Four estimates tested against bounds for the transverse-field Ising model on a graph of five sites and five bonds

The bonds ⟨ij⟩ are 1–2, 2–3, 2–4, 3–4, 4–5. With Pauli matrices, H = Σ J ZᵢZⱼ − Σ h Xᵢ. On which side of the lowest eigenvalue E₀ do the usual estimates from three moments of a state φ fall?
  (a) J = 1 on 2–4 and −1 elsewhere; h = 4 on site 3 and 3 elsewhere; φ is built from a configuration of lowest energy
  (b) J = −1 on 2–4, 1 on 1–2, 4–5 and −3 elsewhere; h = 2 on sites 1, 5 and 1 elsewhere; φ is spread over all configurations

Bounds are rounded outwards (lower ones down, upper ones up), while estimates and Ritz values are rounded to the nearest. Percentages come from the rounded numbers as printed.

(a) No off-diagonal element is positive, so by Perron–Frobenius some ground state is nonnegative and has every symmetry. Up to the site permutation (1 5)(2 4), and flipping all spins, the amplitudes (with their weights) are ψ₁ on ↑↑↑↑↑ (2), ψ₂ on ↓↑↑↑↑ (4), ψ₃ on ↑↓↑↑↑ (4), ψ₄ on ↑↑↓↑↑ (2), ψ₅ on ↓↓↑↑↑ (4), ψ₆ on ↓↑↓↑↑ (4), ψ₇ on ↓↑↑↓↑ (4), ψ₈ on ↓↑↑↑↓ (2), ψ₉ on ↑↓↓↑↑ (4), ψ₁₀ on ↑↓↑↓↑ (2). The weight w counts the configurations that share an amplitude. H is symmetric for the squared norm Σ wψ², and ⟨H⟩ = Σ wψ(Hψ)/Σ wψ². On the amplitudes, H acts as
  (Hψ)₁ = −3ψ₁ − 6ψ₂ − 6ψ₃ − 4ψ₄
  (Hψ)₂ = −3ψ₁ − ψ₂ − 3ψ₅ − 4ψ₆ − 3ψ₇ − 3ψ₈
  (Hψ)₃ = −3ψ₁ − ψ₃ − 3ψ₅ − 3ψ₇ − 4ψ₉ − 3ψ₁₀
  (Hψ)₄ = −4ψ₁ + ψ₄ − 6ψ₆ − 6ψ₉
  (Hψ)₅ = −3ψ₂ − 3ψ₃ − 7ψ₅ − 3ψ₆ − 3ψ₉
  (Hψ)₆ = −4ψ₂ − 3ψ₄ − 3ψ₅ + 3ψ₆ − 3ψ₇ − 3ψ₁₀
  (Hψ)₇ = −3ψ₂ − 3ψ₃ − 3ψ₆ − 3ψ₇ − 3ψ₉
  (Hψ)₈ = −6ψ₂ + ψ₈ − 6ψ₉ − 4ψ₁₀
  (Hψ)₉ = −4ψ₃ − 3ψ₄ − 3ψ₅ − 3ψ₇ − 3ψ₈ − ψ₉
  (Hψ)₁₀ = −6ψ₃ − 6ψ₆ − 4ψ₈ + 5ψ₁₀

φ = (1, 0, 0, 0, 0, 0, 0, 0, 0, 0) has Hφ = (−3, −3, −3, −4, 0, 0, 0, 0, 0, 0) and H²φ = (61, 12, 12, 8, 18, 24, 18, 18, 24, 18). Its means of H, H² and H³ are −6/2, 122/2, −718/2, so its energy is η = −3, with variance σ² = 52 and third central moment κ = 136. In the span of φ and Hφ, the Ritz values are η + y ± √(y² + σ²) with y = κ/(2σ²), here −22/13 ± √(289/169 + 52) ≈ −9.021, 5.636, and φ's squared overlap with the lower state is p = [1 + y/√(y² + σ²)]/2 ≈ 0.589.

For any positive ψ, the lowest level is a weighted average of the entry-by-entry ratios Hψ/ψ, as the overlap of ψ with that nonnegative ground state shows. So the least ratio is a lower bound (Barta), while ⟨H⟩ is an upper bound. ψ = (55, 47, 48, 42, 57, 36, 40, 40, 48, 31) gives Hψ = (−903, −767, −789, −682, −936, −590, −657, −654, −777, −509), with ratios of about −16.42, −16.32, −16.44, −16.24, −16.42, −16.39, −16.425, −16.35, −16.19, −16.42. The least gives E₀ ≥ −263/16 = −16.4375, and ⟨H⟩ = (−99330 − 144196 − 151488 − 57288 − 213408 − 84960 − 105120 − 52320 − 149184 − 31558)/(6050 + 8836 + 9216 + 3528 + 12996 + 5184 + 6400 + 3200 + 9216 + 1922) ≤ −16.3619.

Hence −16.4375 ≤ E₀ ≤ −16.3619, a gap of 0.57% of the trial energy's depth below the best unsymmetrized configuration (at −3). Numerically (uncertified) E₀ ≈ −16.3624, so the lower bound has over 99% of the slack.

Set against that enclosure, the estimates from φ (with the Ritz values and p unrounded) are
  Weinstein, η − σ: −10.211, above E₀
  Temple, η − σ²/(β − η) with the upper Ritz value for β: −9.021, above E₀
  Davidson, which multiplies the lower Ritz value's gain on η by 2 − p: −11.494, above E₀
  connected moments, η − σ⁴/κ: −22.882, below E₀
Temple's formula has returned the lower Ritz value, an upper bound: it needs a β that is at most the second level. Weinstein's interval η ± σ always holds some level, but here not the lowest.

(b) Now
  (Hψ)₁ = −5ψ₁ − 4ψ₂ − 2ψ₃ − ψ₄
  (Hψ)₂ = −2ψ₁ − 7ψ₂ − ψ₅ − ψ₆ − ψ₇ − 2ψ₈
  (Hψ)₃ = −ψ₁ + ψ₃ − 2ψ₅ − 2ψ₇ − ψ₉ − ψ₁₀
  (Hψ)₄ = −ψ₁ + 7ψ₄ − 4ψ₆ − 2ψ₉
  (Hψ)₅ = −ψ₂ − 2ψ₃ + 2ψ₅ − ψ₆ − 2ψ₉
  (Hψ)₆ = −ψ₂ − 2ψ₄ − ψ₅ + 5ψ₆ − ψ₇ − 2ψ₁₀
  (Hψ)₇ = −ψ₂ − 2ψ₃ − ψ₆ − 2ψ₇ − 2ψ₉
  (Hψ)₈ = −4ψ₂ − 9ψ₈ − 2ψ₉ − ψ₁₀
  (Hψ)₉ = −ψ₃ − ψ₄ − 2ψ₅ − 2ψ₇ − ψ₈ + ψ₉
  (Hψ)₁₀ = −2ψ₃ − 4ψ₆ − ψ₈ + 3ψ₁₀

φ = (1, 1, 1, 1, 1, 1, 1, 1, 1, 1) has Hφ = (−12, −14, −6, 0, −4, −2, −8, −16, −6, −4) and H²φ = (128, 168, 40, 32, 32, 24, 56, 216, 40, 24). Its means of H, H² and H³ are −224/32, 2240/32, −24000/32, so η = −7, with σ² = 21 and κ = 34. The Ritz values are −130/21 ± √(289/441 + 21) ≈ −10.844, −1.537, and p ≈ 0.587.

ψ = (23, 36, 5, 3, 5, 4, 7, 57, 7, 6) gives Hψ = (−272, −428, −55, −32, −54, −46, −78, −677, −82, −65), with ratios of about −11.83, −11.89, −11, −10.67, −10.8, −11.5, −11.14, −11.88, −11.71, −10.83. The least gives E₀ ≥ −107/9 ≥ −11.8889, and ⟨H⟩ = (−12512 − 61632 − 1100 − 192 − 1080 − 736 − 2184 − 77178 − 2296 − 780)/(1058 + 5184 + 100 + 18 + 100 + 64 + 196 + 6498 + 196 + 72) ≤ −11.8411.

Hence −11.8889 ≤ E₀ ≤ −11.8411, a gap of 1.7% of the trial energy's depth below the best unsymmetrized configuration (at −9). Numerically E₀ ≈ −11.8447, so the lower bound has 92% of the slack.

Set against that enclosure, the estimates from φ (with the Ritz values and p unrounded) are
  Weinstein: −11.583, above E₀
  Temple: −10.844, above E₀
  Davidson: −12.432, below E₀
  connected moments: −19.971, below E₀